Moment bounds for ions of spin 1 and 3/2 bridged by a radical ligand

The cluster has six orbitals and six electrons, with model parameters in eV:
- ion A: orbitals d₁ and d₂ at ε = −12.5; U = 8, J = 1
- ligand L: orbital π at ε = −0.5; U = 3
- ion B: orbitals d₁, d₂ and d₃ at ε = −18.5; U = 8, J = 1
Each atom has Σ εᵢnᵢ + U Σ nᵢ↑nᵢ↓, plus Kanamori's (U − 5J/2)nᵢnⱼ − 2J Sᵢ·Sⱼ + J(c†ᵢ↑c†ᵢ↓cⱼ↓cⱼ↑ + h.c.) for each pair of its orbitals. The hopping −t Σσ (c†ᵢσ cⱼσ + h.c.) has t = 0.3 for A(d₁)–L(π) and B(d₁)–L(π).

E(S) is this finite model's lowest energy with total spin S, measured from −61 eV, the rounded minimum without hopping. Do high-degree operators on single atoms or bilinears between atoms give the better lower bound?

Bounds are rounded outwards (lower ones down, upper ones up, after a tiny safety margin that can shift even round values). Gaps and percentages come from the printed numbers, and those marked ≤ are rounded up.

Writing n(s) for n electrons with spin s, the interacting atoms have these lowest energies at and near their fillings:
- A: 1(1/2) at −12.5; 2(0) at −18; 2(1) at −20; 3(1/2) at −18.5
- L: 0(0) at 0; 1(1/2) at −0.5; 2(0) at 2
- B: 2(0) at −30; 2(1) at −32; 3(1/2) at −37.5; 3(3/2) at −40.5; 4(0) at −37; 4(1) at −39

Without hopping, a lowest state has 2(1) on A, 1(1/2) on L and 3(3/2) on B, at −20 − 0.5 − 40.5. With it, numerical eigenvectors give E(0) ≤ −0.06990, E(1) ≤ −0.10439, E(2) ≤ −0.12521 and E(3) ≤ 0.0001. For certified lower bounds we minimize ⟨H⟩ over symmetric moments that make ⟨X†Y⟩ positive semidefinite for X and Y in one list for the whole cluster, in a state annihilated by Σnᵢ − 6, by the total Sᶻ − S and S⁺, and by operators that lead to an impossible sector. The list always has 1, c, c† and the bilinears within each atom.

One route adds the bilinears between atoms, which gives the D, Q and G conditions. The other makes each interacting atom's density matrix positive, and adds the spin-½ parts of its cubic operators c†cc and quintic ones c†c†ccc, with adjoints, in which just one orbital, a hopping one, appears an odd number of times. For example, with A's orbitals numbered in order, the commutator of c₁↑ with that atom's energy is −12.5c₁↑ + 8n₁↓c₁↑ + 5n₂↑c₁↑ + 6n₂↓c₁↑ − S⁻₂c₁↓ + c†₁↓c₂↓c₂↑. Spin dressing adds Sᶻc↑ + S⁻c↓, with an ion's spin and another atom's hopping electron.

constraints | moments for each S | seconds | E(0) ≥ | E(1) ≥ | E(2) ≥ | gap/|E(2)|
atomic density matrices | 68, 129, 129 | 0.6 | −0.849 | −0.849 | −0.620 | 395%
those + cubic | 110, 213, 213 | 1.2 | −0.1529 | −0.1515 | −0.1281 | 2.3%
those + cubic + quintic | 248, 489, 489 | 3.4 | −0.1497 | −0.1491 | −0.1278 | 2.1%
DQG | 79, 170, 170 | 0.7 | −0.0937 | −0.1346 | −0.12522 | ≤0.01%
DQG + atomic density matrices | 101, 213, 213 | 0.9 | −0.0867 | −0.1276 | −0.12522 | ≤0.01%
both routes | 263, 537, 537 | 3.8 | −0.07048 | −0.1173 | −0.12522 | ≤0.01%
both + spin dressing | 333, 698, 698 | 7.3 | −0.06991 | −0.1080 | −0.12522 | ≤0.01%

For the quintet, which hopping takes down to −0.125 eV, DQG ends within 0.01 meV, while the atomic route leaves 2.59 meV. The trial states put the triplet 20.82 meV above the quintet, and the table proves at least 17.21 meV. These are some uncertified optimal moments for S = 2, each rounded on its own, where a hop is Σσ (c†c + h.c.).

mean of | first row | with cubic | DQG | last row | trial state, symmetrized
electrons in A(d₁) | 1.000 | 1.024 | 1.025 | 1.025 | 1.025
electrons in A(d₂) | 1.000 | 1.000 | 1.000 | 1.000 | 1.000
electrons in L(π) | 1.000 | 0.954 | 0.955 | 0.955 | 0.955
electrons in B(d₁) | 1.000 | 1.022 | 1.021 | 1.021 | 1.021
electrons in B(d₂) | 1.000 | 1.000 | 1.000 | 1.000 | 1.000
spin squared on A | 1.971 | 1.965 | 1.966 | 1.966 | 1.966
spin squared on B | 3.720 | 3.708 | 3.710 | 3.710 | 3.710
hop A(d₁)–L(π) | 1.312 | 0.466 | 0.441 | 0.441 | 0.441
hop L(π)–B(d₁) | 0.949 | 0.362 | 0.365 | 0.365 | 0.365
spin product of A and B | 0.672 | 1.377 | 1.442 | 1.442 | 1.442

Scaling every hopping changes the comparison as follows, leaving out rows with a trial energy above −0.005 eV.

S | factor | E(S) ≤ | with cubic | gap | DQG | gap
0 | 0.5 | −0.0176 | −0.0392 | 123% | −0.0242 | 38%
0 | 2 | −0.2691 | −0.554 | 106% | −0.3395 | 26%
0 | 4 | −0.9666 | −1.718 | 78% | −1.088 | 13%
1 | 0.25 | −0.0066 | −0.0098 | 48% | −0.0090 | 36%
1 | 0.5 | −0.0266 | −0.0389 | 46% | −0.0354 | 33%
1 | 2 | −0.3898 | −0.548 | 41% | −0.4684 | 20%
1 | 4 | −1.3060 | −1.706 | 31% | −1.431 | 9.6%
2 | 0.25 | −0.008092 | −0.00823 | 1.7% | −0.008093 | ≤0.02%
2 | 0.5 | −0.032142 | −0.03273 | 1.8% | −0.032144 | ≤0.01%
2 | 2 | −0.45890 | −0.4708 | 2.6% | −0.45892 | ≤0.01%
2 | 4 | −1.48107 | −1.5139 | 2.2% | −1.48108 | ≤0.01%